CO₂²¹⁺ as an isosceles triangle: a two-sided bound from Temple's inequality, with the next level bounded by Sturmians

An electron moves around these fixed nuclei, with positions (x, y, z) in bohr:
  1: charge 6 at (−0.38, 0.09, 0)
  2: charge 8 at (−0.07, −0.12, 0)
  3: charge 8 at (0.24, 0.09, 0)
E is the ground-state energy. In atomic units, without the constant repulsion between the nuclei, H = −∇²/2 + V, where V is the sum over the nuclei of −(charge)/(distance from the nucleus). Write Δ for ∇².
A variational calculation with many Gaussians gives E ≈ −72.31 (computed). It guides the search, but the proof does not rely on it. The task is to bound E from both sides, without a basis set. Proved bounds are rounded outwards at each step, and the window comes from the printed bounds.

Let E₁ be the next level among states that are even in z, as the lowest one is. On these states (H − E)(H − E₁) ≥ 0, as no level lies between. For a trial state with mean ⟨H⟩ < E₁ and variance σ² = ⟨H²⟩ − ⟨H⟩², that gives
  ⟨H⟩ − σ²/(E₁ − ⟨H⟩) ≤ E ≤ ⟨H⟩ (Temple's inequality).
E₁ may be replaced by a proved lower bound that is still above ⟨H⟩, but not by a variational estimate, which is too high. So first bound E₁ from below.

Let T = (k² − ∇²)/2. By the Birman–Schwinger principle, H has as many levels below −k²/2 as −kT⁻¹V has eigenvalues above k. For one nucleus of charge Z, that operator's eigenvalues are Z/n, and its eigenfunctions are the Sturmians of shell n, which are hydrogen-like orbitals that all have the exponent k. Keep the shells n ≤ N on each nucleus, and raise its other eigenvalues to Z/(N + 1). In the inner product ⟨f|T|g⟩, that gives
  −kT⁻¹V ≤ C + F,
where the number C is the sum of Z/(N + 1) over the nuclei, and F is the sum of Z(1/n − 1/(N + 1)) times the projection on each shell that is kept. F has finite rank, so its eigenvalues are those of a small matrix of the Sturmians' overlaps. These are polynomials times exponentials, such as (1 + kR) exp(−kR) for two 1s Sturmians a distance R apart. If C plus F's second largest eigenvalue on these states is at most k, then E₁ ≥ −k²/2. Each step tries one more shell on each group of nuclei, up to N = 3, and keeps the best if it gains enough. Here are the smallest such k, rounded up, as shells are added, where N is listed for the groups of nuclei {1}, {2} and {3}:
  N | size of the matrix | C | k | F's two largest eigenvalues | −k²/2, rounded down
  1, 1, 1 | 3 | 11.000 | 15 | 4.100, 3.907 | −112.5
  2, 1, 1 | 6 | 10.000 | 14 | 4.206, 3.994 | −98.0
  1, 2, 1 | 6 | 9.667 | 13.7 | 5.364, 4.030 | −93.9 (kept)
  1, 1, 2 | 6 | 9.667 | 13.8 | 5.354, 4.043 | −95.3
  2, 2, 1 | 9 | 8.667 | 12.8 | 5.457, 4.051 | −82.0 (kept)
  1, 3, 1 | 12 | 9.000 | 13.3 | 6.032, 4.209 | −88.5
  1, 2, 2 | 9 | 8.333 | 13.6 | 5.591, 5.182 | −92.5
  3, 2, 1 | 15 | 8.167 | 12.7 | 5.621, 4.514 | −80.7
  2, 3, 1 | 15 | 8.000 | 12.3 | 6.145, 4.293 | −75.7 (kept)
  2, 2, 2 | 12 | 7.333 | 12.5 | 5.764, 5.166 | −78.2
  3, 3, 1 | 21 | 7.500 | 12.3 | 6.318, 4.751 | −75.7
  2, 3, 2 | 18 | 6.667 | 12.2 | 6.370, 5.471 | −74.5 (kept)
  3, 3, 2 | 24 | 6.167 | 11.7 | 6.662, 5.507 | −68.5 (kept)
  2, 3, 3 | 24 | 6.000 | 12 | 6.811, 5.960 | −72.0
  3, 3, 3 | 30 | 5.500 | 11.6 | 7.096, 6.024 | −67.3 (kept)
At k = 11.6, the condition was verified in interval arithmetic, which proves E₁ ≥ −67.3.

Terms that are alike share a coefficient, and are written as sums:
  Σ is over all the nuclei
  Σ_A is over nucleus 1
  Σ_B is over nucleus 2
  Σ_C is over nucleus 3
  Σ_K is over the pair (1, 2), 0.37 apart
  Σ_L is over the pair (2, 3), 0.37 apart
  Σ_M is over the pair (1, 3), 0.62 apart
  Σ_T is over the triple (1, 2, 3)
Inside a sum, a, b and d are the electron's distances from the first, second and third nucleus. So |∇a| = 1 and Δa = 2/a, and c = ∇a·∇b is the cosine of the angle between the directions to the two nuclei. Also r² = x² + y² + z².

Now take ψ = P, with P a combination of Slater-like functions, so that Hψ = VP − ΔP/2. The variance is the mean square of Hψ/ψ − ⟨H⟩, the deviation of the local energy. The tables of regions show where that is large, but do not steer the search. Each round scans a fixed list of functions, with exponents and constants sized from the variational calculation, skipping any that are nearly combinations of those in use. Of the candidates that do not raise ⟨H⟩ too far, it keeps the one that gives the least σ². The others shown are sampled afterwards, favouring a low σ² or ⟨H⟩ but leaving out near-ties with the one kept. These rounds are only computed, and the last state is then treated rigorously.

Using the computed E, draw an exponent at random near 0.9√(−2E), and round it. Start with equal orbitals on all the nuclei, P = Σ(exp(−10a)).
Then ⟨H⟩ ≈ −65.52 and σ² ≈ 700. As ⟨H⟩ is above −67.3, this gives no lower bound yet.

Round 1. The variance comes from these regions:
  region | probability | share of σ² | mean deviation there
  within 0.1 of nucleus 1 | 9% | 63% | 47
  within 0.1 of nucleus 2 | 10% | 7% | 2
  within 0.1 of nucleus 3 | 9% | 10% | 14
  in between | 66% | 19% | −8
  over 0.3 from every nucleus | 6% | 1% | −6
Some of the candidates have these Laplacians:
  f = Σ_M(b exp(−10a)), Δf = Σ_M((2/b − 20b/a + 100b − 20c) exp(−10a)).
  f = x exp(−10√(0.03 + r²))/(0.03 + r²), Δf = (−50x/((0.03 + r²)√(0.03 + r²)) − 10x/(0.03 + r²)² + 100r²x/(0.03 + r²)² + 50r²x/((0.03 + r²)²√(0.03 + r²)) + 8r²x/(0.03 + r²)³) exp(−10√(0.03 + r²)).
  f = Σ_B(exp(−10a)/(0.5 + a)), Δf = Σ_B((−20/(a(0.5 + a)) + 100/(0.5 + a) − 2/(a(0.5 + a)²) + 20/(0.5 + a)² + 2/(0.5 + a)³) exp(−10a)).
  f = Σ_B(a exp(−10a)), Δf = Σ_B((2/a − 40 + 100a) exp(−10a)).
  f = Σ_L(exp(−8a − 2b)), Δf = Σ_L((−16/a − 4/b + 68 + 32c) exp(−8a − 2b)).
  f = Σ_K(exp(−2a − 8b)), Δf = Σ_K((−4/a − 16/b + 68 + 32c) exp(−2a − 8b)).
With the coefficients that minimize σ² for each of the 90 candidates, the results include:
  function | its coefficient | ⟨H⟩ | σ²
  Σ_M(b exp(−10a)) | −1.4 | −69.83 | 320
  x exp(−10√(0.03 + r²))/(0.03 + r²) | no gain (meaning under about 1%)
  Σ_B(exp(−10a)/(0.5 + a)) | 0.11 | −66.35 | 689
  Σ_B(a exp(−10a)) | 3.9 | −68.20 | 413
  Σ_L(exp(−8a − 2b)) | 12 | −71.16 | 72.8
  Σ_K(exp(−2a − 8b)) | 12 | −69.96 | 76.7
Keep Σ_L(exp(−8a − 2b)). Rounded, P = Σ(exp(−10a)) + 10 Σ_L(exp(−8a − 2b)).
Then ⟨H⟩ ≈ −71.3 and σ² ≈ 74. Temple's correction is about 74/4.0 ≈ 19.

Round 2. The variance comes from these regions:
  region | probability | share of σ² | mean deviation there
  within 0.1 of nucleus 1 | 1% | 20% | 20
  within 0.1 of nucleus 2 | 21% | 23% | 5
  within 0.1 of nucleus 3 | 2% | 15% | −22
  in between | 70% | 41% | −1
  over 0.3 from every nucleus | 6% | 1% | 1.2
Some of the candidates have these Laplacians:
  f = Σ_M(exp(−2a − 8b)), Δf = Σ_M((−4/a − 16/b + 68 + 32c) exp(−2a − 8b)).
  f = Σ_K((a − b)² exp(−5a − 5b)), Δf = Σ_K((4(a − b)/a − 10(a − b)²/a − 4(a − b)/b − 10(a − b)²/b + 4(1 − c) + 50(1 + c)(a − b)²) exp(−5a − 5b)).
  f = Σ_A(a³ exp(−10a)), Δf = Σ_A((12a − 80a² + 100a³) exp(−10a)).
  f = Σ_M(exp(−5a − 5b)/(a + b)), Δf = Σ_M((−10/(a(a + b)) − 10/(b(a + b)) + 50(1 + c)/(a + b) − 2/(a(a + b)²) − 2/(b(a + b)²) + 20(1 + c)/(a + b)² + 4(1 + c)/(a + b)³) exp(−5a − 5b)).
With the coefficients that minimize σ² for each of the 89 candidates, the results include:
  function | its coefficient | ⟨H⟩ | σ²
  Σ_M(exp(−2a − 8b)) | 13 | −71.75 | 28.2
  Σ_K((a − b)² exp(−5a − 5b)) | −28 | −72.08 | 26.0
  Σ_A(a³ exp(−10a)) | 14 | −71.19 | 71.6
  Σ_T((a + b + d) exp(−3.4a − 3.4b − 3.4d)) | 6.0 | −71.57 | 50.9
  Σ_M(exp(−5a − 5b)/(a + b)) | 5.6 | −71.61 | 52.7
Keep Σ_K((a − b)² exp(−5a − 5b)). Rounded, P = Σ(exp(−10a)) + 5 Σ_L(exp(−8a − 2b)) − 30 Σ_K((a − b)² exp(−5a − 5b)).
Then ⟨H⟩ ≈ −72.1 and σ² ≈ 27. Temple's correction is about 27/4.8 ≈ 5.6.

Round 3. The variance comes from these regions:
  region | probability | share of σ² | mean deviation there
  within 0.1 of nucleus 1 | 1% | 9% | −10
  within 0.1 of nucleus 2 | 17% | 35% | within ±0.5
  within 0.1 of nucleus 3 | 4% | 9% | −5
  in between | 71% | 43% | 0.2
  over 0.3 from every nucleus | 7% | 4% | 2.8
Some of the candidates have these Laplacians:
  f = Σ_M(ab exp(−5a − 5b)), Δf = Σ_M((2a/b + 2b/a − 10a(2 + c) − 10b(2 + c) + 2c + 50ab(1 + c)) exp(−5a − 5b)).
  f = Σ_C(a exp(−30a)), Δf = Σ_C((2/a − 120 + 900a) exp(−30a)).
  f = Σ_M(exp(−5a − 10b)), Δf = Σ_M((−10/a − 20/b + 125 + 100c) exp(−5a − 10b)).
  f = Σ_M((a − b) exp(−10a)), Δf = Σ_M((2/a − 2/b − 40 + 20b/a + 100a − 100b + 20c) exp(−10a)).
  f = Σ_M(exp(−10a)/(0.2 + b)), Δf = Σ_M((−20/(a(0.2 + b)) + 100/(0.2 + b) − 2/(b(0.2 + b)²) + 20c/(0.2 + b)² + 2/(0.2 + b)³) exp(−10a)).
With the coefficients that minimize σ² for each of the 88 candidates, the results include:
  function | its coefficient | ⟨H⟩ | σ²
  Σ_M(ab exp(−5a − 5b)) | no gain
  Σ_C(a exp(−30a)) | 0.64 | −72.10 | 25.4
  Σ_M(exp(−5a − 10b)) | 7.0 | −72.16 | 21.1
  Σ_M((a − b) exp(−10a)) | 0.37 | −72.11 | 22.5
  Σ_M(exp(−2a − 8b)) | 3.3 | −72.11 | 15.9
  Σ_M(exp(−10a)/(0.2 + b)) | −0.10 | −72.09 | 25.2
Keep Σ_M(exp(−2a − 8b)). Rounded, P = Σ(exp(−10a)) + 6 Σ_L(exp(−8a − 2b)) − 25 Σ_K((a − b)² exp(−5a − 5b)) + 3 Σ_M(exp(−2a − 8b)).
Then ⟨H⟩ ≈ −72.1 and σ² ≈ 16. Temple's correction is about 16/4.8 ≈ 3.3.

Round 4. The variance comes from these regions:
  region | probability | share of σ² | mean deviation there
  within 0.1 of nucleus 1 | 1% | 12% | −4
  within 0.1 of nucleus 2 | 14% | 40% | −2
  within 0.1 of nucleus 3 | 6% | 3% | −1.6
  in between | 72% | 37% | 0.2
  over 0.3 from every nucleus | 7% | 8% | 3.7
Some of the candidates have these Laplacians:
  f = Σ_K(exp(−10b)/(0.5 + a)), Δf = Σ_K((−20/(b(0.5 + a)) + 100/(0.5 + a) − 2/(a(0.5 + a)²) + 20c/(0.5 + a)² + 2/(0.5 + a)³) exp(−10b)).
  f = Σ_K(a² exp(−10b)), Δf = Σ_K((6 − 20a²/b + 100a² − 40ac) exp(−10b)).
  f = Σ_K(exp(−10a)/(0.5 + b)), Δf = Σ_K((−20/(a(0.5 + b)) + 100/(0.5 + b) − 2/(b(0.5 + b)²) + 20c/(0.5 + b)² + 2/(0.5 + b)³) exp(−10a)).
  f = Σ_M(a exp(−10b)), Δf = Σ_M((2/a − 20a/b + 100a − 20c) exp(−10b)).
With the coefficients that minimize σ² for each of the 87 candidates, the results include:
  function | its coefficient | ⟨H⟩ | σ²
  Σ_K(exp(−2a − 8b)) | 3.3 | −72.236 | 6.58
  Σ_K(exp(−10b)/(0.5 + a)) | 0.67 | −72.156 | 10.2
  Σ_K(a² exp(−10b)) | −1.8 | −72.169 | 14.0
  Σ_K(exp(−10a)/(0.5 + b)) | −0.19 | −72.070 | 14.5
  Σ_M(a exp(−10b)) | no gain
Keep Σ_K(exp(−2a − 8b)). Rounded, P = Σ(exp(−10a)) + 6 Σ_L(exp(−8a − 2b)) − 17 Σ_K((a − b)² exp(−5a − 5b)) + 5 Σ_M(exp(−2a − 8b)) + 3 Σ_K(exp(−2a − 8b)).
Then ⟨H⟩ ≈ −72.2 and σ² ≈ 6.7. Temple's correction is about 6.7/4.9 ≈ 1.4.

Round 5. The variance comes from these regions:
  region | probability | share of σ² | mean deviation there
  within 0.1 of nucleus 1 | 1% | 18% | −2
  within 0.1 of nucleus 2 | 16% | 12% | −0.5
  within 0.1 of nucleus 3 | 5% | 11% | −2.4
  in between | 71% | 40% | −0.1
  over 0.3 from every nucleus | 7% | 19% | 3.7
Some of the candidates have these Laplacians:
  f = Σ_B(a² exp(−30a)), Δf = Σ_B((6 − 180a + 900a²) exp(−30a)).
  f = Σ_L((a + b)² exp(−5a − 5b)), Δf = Σ_L((4(a + b)/a − 10(a + b)²/a + 4(a + b)/b − 10(a + b)²/b + 4(1 + c) − 40(1 + c)(a + b) + 50(1 + c)(a + b)²) exp(−5a − 5b)).
  f = Σ_L(exp(−5a − 10b)), Δf = Σ_L((−10/a − 20/b + 125 + 100c) exp(−5a − 10b)).
  f = Σ_K((a² − b²) exp(−30a)), Δf = Σ_K((−180a + 60b²/a + 900a² − 900b² + 120bc) exp(−30a)).
With the coefficients that minimize σ² for each of the 86 candidates, the results include:
  function | its coefficient | ⟨H⟩ | σ²
  Σ_B(a² exp(−30a)) | no gain
  Σ_L((a + b)² exp(−5a − 5b)) | −3.1 | −72.270 | 4.62
  Σ_L(exp(−5a − 10b)) | 2.7 | −72.264 | 4.76
  Σ_K((a² − b²) exp(−30a)) | 0.47 | −72.237 | 5.58
Keep Σ_L((a + b)² exp(−5a − 5b)). Rounded, P = Σ(exp(−10a)) + 7 Σ_L(exp(−8a − 2b)) − 20 Σ_K((a − b)² exp(−5a − 5b)) + 6.8 Σ_M(exp(−2a − 8b)) + 3.9 Σ_K(exp(−2a − 8b)) − 3.1 Σ_L((a + b)² exp(−5a − 5b)).
Then ⟨H⟩ ≈ −72.27 and σ² ≈ 4.8. Temple's correction is about 4.8/5.0 ≈ 0.96.

Round 6. The variance comes from these regions:
  region | probability | share of σ² | mean deviation there
  within 0.1 of nucleus 1 | 1% | 16% | −8
  within 0.1 of nucleus 2 | 16% | 18% | 0.3
  within 0.1 of nucleus 3 | 5% | 10% | −0.3
  in between | 72% | 50% | −0.1
  over 0.3 from every nucleus | 6% | 6% | 1.0
Some of the candidates have these Laplacians:
  f = Σ_L(exp(−2a − 8b)), Δf = Σ_L((−4/a − 16/b + 68 + 32c) exp(−2a − 8b)).
  f = Σ_L(exp(−15a − 15b)), Δf = Σ_L((−30/a − 30/b + 450 + 450c) exp(−15a − 15b)).
With the coefficients that minimize σ² for each of the 85 candidates, the results include:
  function | its coefficient | ⟨H⟩ | σ²
  Σ_K((a² − b²) exp(−30a)) | 0.39 | −72.273 | 4.08
  Σ_L(exp(−2a − 8b)) | 2.7 | −72.280 | 3.39
  Σ_M(a exp(−10b)) | 0.27 | −72.267 | 4.53
  Σ_L(exp(−15a − 15b)) | no gain
Keep Σ_L(exp(−2a − 8b)). Rounded, P = Σ(exp(−10a)) + 7 Σ_L(exp(−8a − 2b)) − 16 Σ_K((a − b)² exp(−5a − 5b)) + 4 Σ_M(exp(−2a − 8b)) + 5 Σ_K(exp(−2a − 8b)) − 3 Σ_L((a + b)² exp(−5a − 5b)) + 3 Σ_L(exp(−2a − 8b)).
Then ⟨H⟩ ≈ −72.28 and σ² ≈ 3.5. Temple's correction is about 3.5/5.0 ≈ 0.70.

Round 7. The variance comes from these regions:
  region | probability | share of σ² | mean deviation there
  within 0.1 of nucleus 1 | 1% | 19% | −6
  within 0.1 of nucleus 2 | 16% | 20% | 0.1
  within 0.1 of nucleus 3 | 6% | 8% | 0.9
  in between | 71% | 47% | −0.1
  over 0.3 from every nucleus | 6% | 6% | 0.7
Some of the candidates have these Laplacians:
  f = Σ_K(exp(−15a − 15b)), Δf = Σ_K((−30/a − 30/b + 450 + 450c) exp(−15a − 15b)).
  f = Σ_K(ab exp(−7.5a − 7.5b)), Δf = Σ_K((2a/b + 2b/a − 15a(2 + c) − 15b(2 + c) + 2c + 112.5ab(1 + c)) exp(−7.5a − 7.5b)).
  f = Σ_M((a² − b²) exp(−30a)), Δf = Σ_M((−180a + 60b²/a + 900a² − 900b² + 120bc) exp(−30a)).
With the coefficients that minimize σ² for each of the 84 candidates, the results include:
  function | its coefficient | ⟨H⟩ | σ²
  Σ_K(exp(−15a − 15b)) | no gain
  Σ_K(ab exp(−7.5a − 7.5b)) | 25 | −72.287 | 3.19
  Σ_M((a − b) exp(−10a)) | 0.36 | −72.271 | 2.93
  Σ_M((a² − b²) exp(−30a)) | 0.14 | −72.281 | 2.94
  Σ_M(exp(−5a − 5b)/(a + b)) | 1.8 | −72.301 | 2.54
  Σ_L(exp(−5a − 10b)) | no gain
Keep Σ_M(exp(−5a − 5b)/(a + b)). Rounded, P = Σ(exp(−10a)) + 7 Σ_L(exp(−8a − 2b)) − 15 Σ_K((a − b)² exp(−5a − 5b)) + 2 Σ_M(exp(−2a − 8b)) + 5 Σ_K(exp(−2a − 8b)) − 3 Σ_L((a + b)² exp(−5a − 5b)) + 3.5 Σ_L(exp(−2a − 8b)) + 1.8 Σ_M(exp(−5a − 5b)/(a + b)).
Then ⟨H⟩ ≈ −72.30 and σ² ≈ 2.6. Temple's correction is about 2.6/5.0 ≈ 0.52.
One more round still finds a gain, but only seven rounds were planned, so stop here.

For the last state kept, integration with interval arithmetic on boxes, with separate bounds at the nuclei and far away, gives −72.318 ≤ ⟨H⟩ ≤ −72.283 and σ² ≤ 2.62. Temple's correction is at most 2.62/4.98 ≤ 0.527, which proves −72.845 ≤ E ≤ −72.283, a window of 0.56.